A band-filling lower bound for the Kondo lattice model on the square lattice of coupled ladders at n = 1/2

Spin-½ electrons move on an infinite two-dimensional lattice with sites A and B in each cell. Each site i also has a localized spin ½, labelled i′. Each cell's bonds, with the far end's cell offset in brackets, are of three types:
  α (in ladders): A–B, with t = 1
  β (in ladders): A–A(0,1), B–B(0,1), with t = 1
  γ (between ladders): B–A(1,0), with t = 0.7
Each site has four bonds.

  H = −Σ_bonds t T_ij + Σ_sites J_K S_i·S_i′,

with T_ij = Σ_σ (c†_iσ c_jσ + h.c.), n_i = n_i↑ + n_i↓ and S_i the spin at i. Here J_K = 0.5. There are n = 1/2 electrons per site, or 1 per cell, and e is the ground-state energy per site. How well does Pauli's principle for composite fermions bound e?

Bounds are rounded outwards (lower ones down, upper ones up). Gaps and percentages come from the printed numbers.

All sites are equivalent, so a ground state averaged over lattice symmetries and spin rotations has ⟨n_iσ⟩ = 1/4. Let F_i = (S_i′·σ)c_i, with σ the Pauli matrices, and y = S_i·S_i′. Summed over spin, c†F = 2y and F†F = (3/4)n_i − 2y. The mean anticommutators are 1 for c and 3/4 − 2⟨y⟩ for F, with no cross term, and ⟨y⟩ ≥ −3/8 makes the latter at most 3/2. For any μ and λ, H − (μ − 3λ/4)N is a quadratic form in (c, F), and each level ε of the hopping matrix gives it the block [[ε − μ, 0.125 + λ/2], [0.125 + λ/2, λ]]. Since 0 ≤ A†A ≤ {A, A†} for any sum A of these operators, the matching block of occupations lies between 0 and diag(1, 3/2). Its least energy f is the sum of the negative eigenvalues of that diagonal matrix times the form's block. They solve E² − τE + D = 0, with τ the product's trace and D its determinant. With both spins,
  e ≥ 0.5μ − 0.375λ + 2 avg f(ε),
where avg is the mean over the levels.

At wave vector k the levels solve ε² + (4 cos k₂)ε + 0.51 − 1.4 cos k₁ + 2 cos 2k₂ = 0. Let w sum the products of t over the walks of j steps from A to each site. By j:
    1: 1 on A(0,−1), B, A(0,1); 0.7 on B(−1,0). Σw² = 3.49.
    2: 3.49 on A; 2 on B(0,−1), B(0,1); 1.4 on B(−1,−1), B(−1,1); 1 on A(0,−2), A(0,2); 0.7 on A(−1,0), A(1,0). Σw² = 27.0801.
    3: 7.98 on B; 7.47 on A(0,−1), A(0,1); 5.943 on B(−1,0); 3 on B(0,−2), B(0,2); 2.1 on B(−1,−2), A(−1,−1), A(−1,1), B(−1,2), A(1,−1), A(1,1); 1 on A(0,−3), A(0,3); 0.7 on B(1,0); 0.49 on B(−2,0). Σw² ≈ 257.79.
    4: 27.0801 on A; 19.92 on B(0,−1), B(0,1); 15.372 on B(−1,−1), B(−1,1); 12.94 on A(0,−2), A(0,2); 10.486 on A(−1,0), A(1,0); 4.2 on 4 sites; 4 on B(0,−3), B(0,3); 2.8 on 4 sites; 1.96 on B(−2,−1), B(−2,1); 1 on A(0,−4), A(0,4); 0.49 on A(−2,0), A(2,0). Σw² ≈ 2698.4.
The moment M_j = avg ε^j is (−1)^j w at the start, and M_2j = Σw². So M_2 = 3.49, M_4 = 27.0801, M_6 ≈ 257.79 and M_8 ≈ 2698.4, and odd ones vanish. Numbers marked ≈ are rounded from exact fractions, which the later steps use.

A site's |t| add up to 3.7, so x = ε/3.7 lies in [−1, 1], and any polynomial p(x) ≤ f there gives a bound. It suffices that p ≤ 0, p ≤ τ and p² − τp + D ≥ 0, which exact root isolation confirms. The mean of x^j is M_j/3.7^j, shown rounded where it is long.
  μ = −1.1, λ = 0: τ = ε + 1.1, D = −3/128, p = −1.564x² + 0.92x − 0.147, and −0.55 + 2(−0.147 − 1.564 × 0.25493) gives e ≥ −1.6415.
  μ = −1.8, λ = 0: τ = ε + 1.8, D = −3/128, p = −0.67x⁴ + 1.09x³ − 0.493x² + 0.05x − 0.014, and −0.9 + 2(−0.014 − 0.493 × 0.25493 − 0.67 × 0.14449) gives e ≥ −1.3730.
  μ = −1.5, λ = 0: τ = ε + 1.5, D = −3/128, p = 1.2x⁶ − 0.986x⁵ − 1.743x⁴ + 2.083x³ − 0.549x² + 0.007x − 0.017, and −0.75 + 2(−0.017 − 0.549 × 0.25493 − 1.743 × 0.14449 + 1.2 × 0.10048) gives e ≥ −1.3265.
For the last, with each entry rounded from its exact value:
ε | τ | D | roots | f | p
−3.7 | −2.200 | −0.023 | −2.211, 0.011 | −2.211 | −2.213
−2.775 | −1.275 | −0.023 | −1.293, 0.018 | −1.293 | −1.314
−1.85 | −0.350 | −0.023 | −0.408, 0.058 | −0.408 | −0.478
−0.925 | 0.575 | −0.023 | −0.038, 0.613 | −0.038 | −0.091
0 | 1.500 | −0.023 | −0.015, 1.515 | −0.015 | −0.017
0.925 | 2.425 | −0.023 | −0.010, 2.435 | −0.010 | −0.024
1.85 | 3.350 | −0.023 | −0.007, 3.357 | −0.007 | −0.011
2.775 | 4.275 | −0.023 | −0.005, 4.280 | −0.005 | −0.014
3.7 | 5.200 | −0.023 | −0.005, 5.205 | −0.005 | −0.005

Upper bounds come from trial states. Uncorrelated sites, filled at random so as to minimize just the on-site terms, have energy −0.1875. A Fermi sea among frozen local spins (hardly any net spin) gives e ≤ −1.2301. Separate strips holding 3/4 of the bonds, in matrix-product states of bond dimension 50, give e ≤ −1.1496. A gap is the distance from a lower bound to −1.2301, relative to the energy −0.1875 + 1.2301 = 1.0426 gained over the uncorrelated sites.

Higher degrees use longer walks:
highest degree allowed | μ | λ | lower bound | gap | seconds
2 | −1.1 | 0 | −1.6415 | 39% | 0.2
4 | −1.8 | 0 | −1.3730 | 14% | 0.3
6 | −1.5 | 0 | −1.3265 | 9.2% | 0.2
8 | −1.38 | 0.02 | −1.2931 | 6.0% | 0.2
12 | −1.43 | 0.02 | −1.2764 | 4.4% | 0.4
16 | −1.37 | 0.02 | −1.2700 | 3.8% | 0.6
24 | −1.38 | 0.01 | −1.2660 | 3.4% | 1

Bounding the two parts of H separately gives −1.2344 for the free band (at degree 24) and −0.1875 for the on-site term, or −1.4219 together, a gap of 18%. The table's last row closes 81% of that. With λ = 0, which leaves out the identity for F†F, degree 24 gives −1.2763 in place of −1.2660.

Anderson's bound instead spreads one cell of H − μN over equivalent terms of an operator h on the sites A00 B00 B01 A10, numbered from 1, and takes its lowest level over all particle numbers. Sites are named by position, so B10 is site B of cell (1,0). The best weights, at μ = −2.96, round to
  h = −T_12 − 2 T_23 − 0.7 T_24 + 0.1 S_1·S_1′ + 0.64 S_2·S_2′ + 0.24 S_3·S_3′ + 0.02 S_4·S_4′ + 0.63 n_1 + 3.33 n_2 + 1.63 n_3 + 0.33 n_4.
With 0, 1, 2, … electrons the lowest levels are about 0.00, −0.51, −0.753, −0.35, 0.09, 0.98, 2.03, 6.60, 11.84. The proved minimum gives e ≥ [−0.7535 − 2.96]/2 ≥ −1.8568.
Below, J_K varies, and new upper bounds are from mean-field states.
J_K | separate parts | degree 24 | cluster | upper bound
0.125 | −1.2813 | −1.2372 | −1.8504 | −1.2271
0.25 | −1.3282 | −1.2455 | −1.8516 | −1.2277
0.5 | −1.4219 | −1.2660 | −1.8568 | −1.2301
1 | −1.6094 | −1.3453 | −1.8799 | −1.2403
2 | −1.9844 | −1.5869 | −1.9926 | −1.2799
The cluster never beats the degree-24 bound here.

Result: −1.2660 ≤ e ≤ −1.2301, a gap of 3.4%. The lower bound comes from band filling at degree 24, by a separate certificate that is not shown.